Euler–Rayleigh sums for a finite-range well in four dimensions

(a) A particle in four dimensions has H = p² − λv, with ħ = 1, v = 1 − r² for r < 1 and v = 0 beyond. Enclose the coupling λ₁ above which it has a negative level. Also bound the next such coupling λ₂ with the same symmetry.
(b) Enclose the coupling λ₁ above which it has a negative level with angular momentum ℓ = 1. The rest is as in (a).
(c) Enclose the coupling λ₁ above which it has a negative level with angular momentum ℓ = 2. The rest is as in (a).

Bounds are rounded outwards (lower ones down, upper ones up). Gaps and percentages come from the rounded numbers as printed.

(a) The lowest state f is radial. Here ∇²f = f″ + 3f′/r, with weight r³. At zero energy f ∝ 1/r² outside, so f′(1) = −2f(1). The regular solution of −∇²f = λvf is Σ(−λ)ᵏfₖ, with f₀ = 1, and each rⁿ in vfₖ puts rⁿ⁺²/((n + 2)(n + 4)) into fₖ₊₁. With cₖ = fₖ(1) + fₖ′(1)/2, Σ(−λ)ᵏcₖ is entire of order ½ and equals Π(1 − λ/λⱼ). Newton's identities give sₖ = Σλⱼ⁻ᵏ, and sₖ^(−1/k) < λ₁ < sₖ₋₁/sₖ.

Order 1:
  f₁ = r²/8 − r⁴/24
  c₁ = 1/4 − 1/8 = 1/8
  s₁ = c₁ = 1/8
so λ₁ ≥ 8.

Order 2:
  f₂ = r⁴/192 − r⁶/288 + r⁸/1920
  c₂ = 1/64 − 1/72 + 1/384 = 5/1152
  s₂ = c₁s₁ − 2c₂ = 1/64 − 5/576 = 1/144
so λ₁ ≥ 12 and λ₁ ≤ 18.

Order 3:
  f₃ = r⁶/9216 − r⁸/9216 + 23r¹⁰/691200 − r¹²/322560
  c₃ = 1/2304 − 5/9216 + 23/115200 − 1/46080 = 1/14400
  s₃ = c₁s₂ − c₂s₁ + 3c₃ = 1/1152 − 5/9216 + 1/4800 = 41/76800
so λ₁ ≥ 12.327 and λ₁ ≤ 13.009.

Order 4:
  f₄ = r⁸/737280 − r¹⁰/552960 + 7r¹²/8294400 − 11r¹⁴/67737600 + r¹⁶/92897280
  c₄ = 1/147456 − 1/92160 + 49/8294400 − 11/8467200 + 1/10321920 = 2069/3251404800
  s₄ = c₁s₃ − c₂s₂ + c₃s₁ − 4c₄ = 41/614400 − 5/165888 + 1/115200 − 2069/812851200 = 3473/81285120
so λ₁ ≥ 12.3687 and λ₁ ≤ 12.4948.

So 12.3687 ≤ λ₁ ≤ 12.4948, a gap of 1.0% of λ₁ itself. Numerically (uncertified) λ₁ ≈ 12.37668. On the same scale the lower bounds 8.0000, 12.0000, 12.3270 and 12.3687 miss it by 35%, 3.0%, 0.40% and 0.064%, and the upper bounds 18.0000, 13.0090 and 12.4948 by 45%, 5.1% and 0.95%.

Removing the first term from s₂, which works best, gives λ₂ ≥ (1/144 − 1/12.4948²)^(−1/2) ≥ 43, against about 55.5 (uncertified).

(b) Writing ψ = rYf(r), with Y a spherical harmonic, makes f a radial function in 6 dimensions, with ∇²f = f″ + 5f′/r and weight r⁵. At zero energy f ∝ 1/r⁴ outside, so f′(1) = −4f(1). The regular solution of −∇²f = λvf is Σ(−λ)ᵏfₖ, with f₀ = 1, and each rⁿ in vfₖ puts rⁿ⁺²/((n + 2)(n + 6)) into fₖ₊₁. With cₖ = fₖ(1) + fₖ′(1)/4, Σ(−λ)ᵏcₖ is entire of order ½ and equals Π(1 − λ/λⱼ).

Order 1:
  f₁ = r²/12 − r⁴/32
  c₁ = 1/8 − 1/16 = 1/16
  s₁ = c₁ = 1/16
so λ₁ ≥ 16.

Order 2:
  f₂ = r⁴/384 − 11r⁶/5760 + r⁸/3072
  c₂ = 1/192 − 11/2304 + 1/1024 = 13/9216
  s₂ = c₁s₁ − 2c₂ = 1/256 − 13/4608 = 5/4608
so λ₁ ≥ 30.3 and λ₁ ≤ 57.6.

Order 3:
  f₃ = r⁶/23040 − 13r⁸/276480 + 103r¹⁰/6451200 − r¹²/589824
  c₃ = 1/9216 − 13/92160 + 103/1843200 − 1/147456 = 61/3686400
  s₃ = c₁s₂ − c₂s₁ + 3c₃ = 5/73728 − 13/147456 + 61/1228800 = 3/102400
so λ₁ ≥ 32.43 and λ₁ ≤ 37.04.

So 32.43 ≤ λ₁ ≤ 37.04, a gap of 14% of λ₁ itself. Numerically (uncertified) λ₁ ≈ 32.993. On the same scale the lower bounds 16.00, 30.30 and 32.43 miss it by 52%, 8.2% and 1.7%, and the upper bounds 57.60 and 37.04 by 75% and 12%.

Removing the first term from s₂, which works best, gives λ₂ ≥ (5/4608 − 1/37.04²)^(−1/2) ≥ 52.9, against about 93.0 (uncertified).

(c) Writing ψ = r²Yf(r), with Y a spherical harmonic, makes f a radial function in 8 dimensions, with ∇²f = f″ + 7f′/r and weight r⁷. At zero energy f ∝ 1/r⁶ outside, so f′(1) = −6f(1). The regular solution of −∇²f = λvf is Σ(−λ)ᵏfₖ, with f₀ = 1, and each rⁿ in vfₖ puts rⁿ⁺²/((n + 2)(n + 8)) into fₖ₊₁. With cₖ = fₖ(1) + fₖ′(1)/6, Σ(−λ)ᵏcₖ is entire of order ½ and equals Π(1 − λ/λⱼ).

Order 1:
  f₁ = r²/16 − r⁴/40
  c₁ = 1/12 − 1/24 = 1/24
  s₁ = c₁ = 1/24
so λ₁ ≥ 24.

Order 2:
  f₂ = r⁴/640 − 7r⁶/5760 + r⁸/4480
  c₂ = 1/384 − 7/2880 + 1/1920 = 1/1440
  s₂ = c₁s₁ − 2c₂ = 1/576 − 1/720 = 1/2880
so λ₁ ≥ 53.6 and λ₁ ≤ 120.

Order 3:
  f₃ = r⁶/46080 − r⁸/40320 + 29r¹⁰/3225600 − r¹²/967680
  c₃ = 1/23040 − 1/17280 + 29/1209600 − 1/322560 = 31/4838400
  s₃ = c₁s₂ − c₂s₁ + 3c₃ = 1/69120 − 1/34560 + 31/1612800 = 23/4838400
so λ₁ ≥ 59.4 and λ₁ ≤ 73.1.

So 59.4 ≤ λ₁ ≤ 73.1, a gap of 22% of λ₁ itself. Numerically (uncertified) λ₁ ≈ 61.58. On the same scale the lower bounds 24.0, 53.6 and 59.4 miss it by 61%, 13% and 3.5%, and the upper bounds 120.0 and 73.1 by 95% and 19%.

Removing the first term from s₂, which works best, gives λ₂ ≥ (1/2880 − 1/73.1²)^(−1/2) ≥ 79, against about 138.3 (uncertified).